The ground-state spin of Fe₁₅ as a triangle between two hexagons

All 15 sites are Fe³⁺ (s = 5/2). H = Σ J Sᵢ·Sⱼ over 24 bonds (model values, cm⁻¹):
J = 30 on 2–13, 4–14, 6–15, 8–13, 10–14, 12–15
J = 20 on 1–2, 1–3, 1–5, 3–4, 3–5, 5–6, 7–8, 7–9, 7–11, 9–10, 9–11, 11–12
J = 10 on 1–6, 2–3, 4–5, 7–12, 8–9, 10–11
Without diagonalizing, which total spin from 1/2 to 75/2 has the least energy E(S)? M is the total Sᶻ.

Bounds are rounded outwards (lower ones down, upper ones up) unless marked “about”. Differences and the percentage come from the printed bounds.

Lieb–Mattis fails on the loop 1–2–3–1, with its 3 antiferromagnetic bonds. A best collinear state turns 2, 3, 6, 8, 9, 12, 14 down and frustrates 1–5, 2–3, 4–5, 7–11, 8–9, 10–11, for an energy −3000 + 2×500 = −2000 and |M| = 5/2. A matrix-product state certifies E(1/2) ≤ −2504.2. Any sector with a lower bound above that is out.

Split H − 90M into solvable pieces, whose minima add up to a lower bound. S(A) sums the spins on the sites A, and a ⊗ b → c gives the sizes of two spins and of their sum. M′ is a piece's own M:
  10 S₁·S₂ − 20M′ is least at 5/2 ⊗ 5/2 → 1: 10×(−7.75) − 20×1 = −97.5; likewise S₃·S₄, S₅·S₆, S₇·S₈, S₉·S₁₀ and S₁₁·S₁₂
  23 S₂·S₁₃ − 45M′ is least at 5/2 ⊗ 5/2 → 1: 23×(−7.75) − 45×1 = −223.25; likewise S₄·S₁₄, S₆·S₁₅, S₈·S₁₃, S₁₀·S₁₄ and S₁₂·S₁₅
  7 S₁₃·S(2,8) is least at 5/2 ⊗ 5 → 5/2: 7×(−15) = −105; likewise S₁₄·S(4,10) and S₁₅·S(6,12)
  5 S(1,2,3)² − 25M′ is least at spin 3/2: 5×3.75 − 25×(3/2) = −18.75; likewise S(1,5,6)², S(3,4,5)², S(7,8,9)², S(7,11,12)² and S(9,10,11)²
  5 S(1,3,5)² − 20M′ is least at spin 3/2: 5×3.75 − 20×(3/2) = −11.25; likewise S(7,9,11)²
Bonds in several pieces get their full J: 2×10 = 20 on 1–2, 1–3; 23 + 7 = 30 on 2–13 (and bonds equivalent by symmetry). The pieces' fields total 2×25 + 2×20 = 90 on 1, 3, 5, 7, 9, 11; 45 + 25 + 20 = 90 on 2, 4, 6, 8, 10, 12; 2×45 = 90 on 13, 14, 15. Subtract the squares' s(s+1) terms, 1050. The sum is −6×97.5 − 6×223.25 − 3×105 − 6×18.75 − 2×11.25 − 1050 = −3424.5, so at M = S, E(S) ≥ −3424.5 + 90S. That reaches −2504.2 at S ≈ 10.23, and excludes S ≥ 21/2.

A moment bound minimizes ⟨H⟩ requiring only ⟨O†O⟩ ≥ 0 for spin polynomials O of a given degree (at degree 3, scalars and vectors on connected sites), and that S² acts as S(S+1) in the moments used. Optimality adds two facts about a sector's lowest state: ⟨[H, Sᵢ·Sⱼ×Sₖ]⟩ = 0, and ⟨[O, [H, O]]⟩ ≥ 0 for O = Σ c Sᵢ·Sⱼ. Certified bounds on E(S) (costs are for S = 1/2), with a dash where one wasn't run:
S | multiplets | degree 1 (19 moments, <0.1 s) ≥ | degree 2 (962, 4 s) ≥ | + optimality (962, 5 s) ≥ | + degree 3 (3244, 25 s) ≥ | trial ≤
1/2 | 6.1×10⁸ | −3006.7 | −2528.7 | −2524.7 | −2514.3 | −2504.2
3/2 | 1.2×10⁹ | −2996.0 | −2518.0 | −2514.0 | −2503.6 | −2489.5
5/2 | 1.7×10⁹ | −2978.2 | −2499.8 | – | – | –
7/2 | 2.1×10⁹ | −2953.2 | −2473.9 | – | – | –
9/2 | 2.3×10⁹ | −2920.9 | −2440.2 | – | – | –
11/2 | 2.5×10⁹ | −2881.2 | −2398.6 | – | – | –
13/2 | 2.5×10⁹ | −2834.3 | −2349.1 | – | – | –
15/2 | 2.5×10⁹ | −2779.9 | −2291.7 | – | – | –
17/2 | 2.3×10⁹ | −2718.2 | −2226.4 | – | – | –
19/2 | 2.1×10⁹ | −2649.1 | −2153.2 | – | – | –
The spins not listed are already excluded.

Degree 1 removes none; degree 2 removes S = 5/2 to 19/2; optimality removes none; degree 3 removes S = 3/2. E(1/2) is enclosed to 10.1 cm⁻¹ (0.40% of 2504.2). So the ground state has S = 1/2, and not the collinear 5/2. The lowest level of another spin lies between −2503.6 + 2504.2 = 0.6 and −2489.5 + 2514.3 = 24.8 cm⁻¹ higher. In H − hM, no higher spin crosses before h = 0.6 cm⁻¹, about 0.64 T at g = 2 (0.9337 cm⁻¹ per tesla).

Uncertified, symmetrized ⟨Sᵢ·Sⱼ⟩ at S = 1/2 in the last relaxation (trial state in brackets), for one bond of each symmetry class: −6.40 (−6.37) on 1–2, −3.63 (−3.63) on 1–3, 0.18 (0.19) on 1–6, −7.34 (−7.31) on 2–13.